Entropy of the hard-core lattice gas on the edge-decorated cubic lattice

The infinite edge-decorated cubic lattice has sites A, B, C and D in each cell (x,y,z). The bonds are A–C, A–C(0,0,−1), B–C, B–C(−1,0,0), C–D, C–D(0,−1,0) and their translates, where a bare letter means cell 0. Each site holds n = 0 or 1 particles. The Boltzmann weight has a factor (1 − nᵢnⱼ) for each bond. Z sums these weights on a box of N sites with free boundaries. Bound p = lim (ln Z)/N, the entropy per site.

Bounds are rounded outwards (lower ones down, upper ones up), and the gaps between them come from the printed numbers.

Give the states 0, 1 independent probabilities (1/2, 1/2) on A, B and D; (1, 0) on C, which breaks no exclusion. No state has an entropy above p, so p ≥ 0.5198.

Order the sites by z, then y, then x, then letter, and write the weight as a product of one factor W per site, which depends on that site and on a few earlier ones, its shield. Summing over the last site turns its W into a number R(shield), and so on backwards, so each site multiplies Z by between min R and max R. Moving a positive factor from some sites in one W to their translates in another leaves p unchanged, and can make R more even. Each site is numbered 0, and its shield 1, 2, … is the first k of its list, but always includes those before the semicolon, with which it interacts.
A: C(0,0,−1); D(0,−1,0), C(−1,0,0), D(1,−1,0), C(0,1,−1), C(1,0,−1), D(−1,0,0), D(2,−1,0), C(1,1,−1), C(0,−1,0)
B: C(−1,0,0); A, D(0,−1,0), D(1,−1,0), C(0,1,−1), C(1,0,−1), D(−1,0,0), D(2,−1,0), C(1,1,−1), C(0,−1,0)
C: B, A, D(0,−1,0); D(1,−1,0), C(0,1,−1), C(1,0,−1), D(−1,0,0), D(2,−1,0), C(1,1,−1), C(−1,0,0)
D: C; C(0,1,−1), D(−1,0,0), C(0,2,−1), C(1,1,−1), C(−1,1,−1), D(1,−1,0), D(−2,0,0), C(1,2,−1), C(−1,2,−1)
States that break an exclusion within the shield cannot occur, and are left out.

With nothing moved, only the sites that interact with site 0 matter.
A: W = (1 − n₀n₁), so R(0) = 2, R(1) = 1.
B: W = (1 − n₀n₁), so R(0) = 2, R(1) = 1.
C: W = (1 − n₀n₁)(1 − n₀n₂)(1 − n₀n₃), so R(000) = 2, and otherwise R = 1.
D: W = (1 − n₀n₁), so R(0) = 2, R(1) = 1.
Hence 1 × 1 × 1 × 1 ≤ e^(4p) ≤ 2 × 2 × 2 × 2, and 0.000 ≤ p ≤ 0.694.

At k = 1, move factors from 1 of A to 0 of C; 1 of B to 0 of C; 2 of C to 0 of A; 1 of C to 0 of B; 3 of C to 0 of D and 1 of D to 0 of C.
A: W = (1 − n₀n₁) · (45/23)^n₁ · (47/49)^n₀, so R(0) = 1 + 47/49 = 96/49, R(1) = 45/23.
B: W = (1 − n₀n₁) · (45/23)^n₁ · (47/49)^n₀, so R(0) = 1 + 47/49 = 96/49, R(1) = 45/23.
C: W = (1 − n₀n₁)(1 − n₀n₂)(1 − n₀n₃) · (23/45)^(3n₀) · (49/47)^(n₁ + n₂ + n₃), so R(000) = 1 + 0.134 = 1.134, R(001) = R(010) = R(100) = 1.043, R(011) = R(101) = R(110) = 1.087, R(111) = 1.133.
D: W = (1 − n₀n₁) · (47/49)^n₀ · (45/23)^n₁, so R(0) = 1 + 47/49 = 96/49, R(1) = 45/23.
Hence, rounding outwards, 45/23 × 45/23 × 1.042 × 45/23 ≤ e^(4p) ≤ 96/49 × 96/49 × 1.134 × 96/49, and 0.513 ≤ p ≤ 0.536.

Next, arbitrary moved factors are optimized for each side separately, the lower one by a local search. The upper bound is then the Markov entropy decomposition, which replaces the entropy per site by that of a site given its shield. Gaps are relative to Δ ≈ 0.524, the midpoint of the best bounds.
k | shield states | p ≥ | p ≤ | gap/Δ | time
1 | 14 | 0.519 | 0.536 | 3.2% | 0.2 s
2 | 20 | 0.5203 | 0.5282 | 1.5% | 0.2 s
3 | 32 | 0.52385 | 0.52420 | 0.067% | 0.2 s
4 | 64 | 0.52392 | 0.52408 | 0.031% | 0.2 s
6 | 256 | 0.523926 | 0.523937 | 0.0021% | 0.5 s
8 | 896 | 0.5239286 | 0.5239342 | 0.0011% | 2 s
10 | 2,816 | 0.5239286 | 0.5239323 | 0.00071% | 21 s

The table's lower bounds first beat the product state's at k = 2. The Bethe approximation, 0.5239288, is not excluded by the bounds. At k = 6, the upper bound is 0.694 with nothing moved, 0.5357 with one-site factors, 0.52762 with pairs, 0.523993 with triples and 0.523937 with four-site factors, as with all factors.

The local distribution that attains the k = 10 upper bound has, uncertified, ⟨nᵢ⟩ = 0.367, against 0.375 in the product state. With an added weight w^(nᵢ) for each site, the bounds on p are these.
w | product state ≥ | k = 6 ≥ | k = 6 ≤
4/5 | 0.440 | 0.446996 | 0.447015
7/8 | 0.471 | 0.476716 | 0.476732
10/11 | 0.484 | 0.489870 | 0.489885
1 | 0.519 | 0.523926 | 0.523937
11/10 | 0.556 | 0.5597797 | 0.5597871
8/7 | 0.571 | 0.5746625 | 0.5746690
5/4 | 0.608 | 0.6106846 | 0.6106892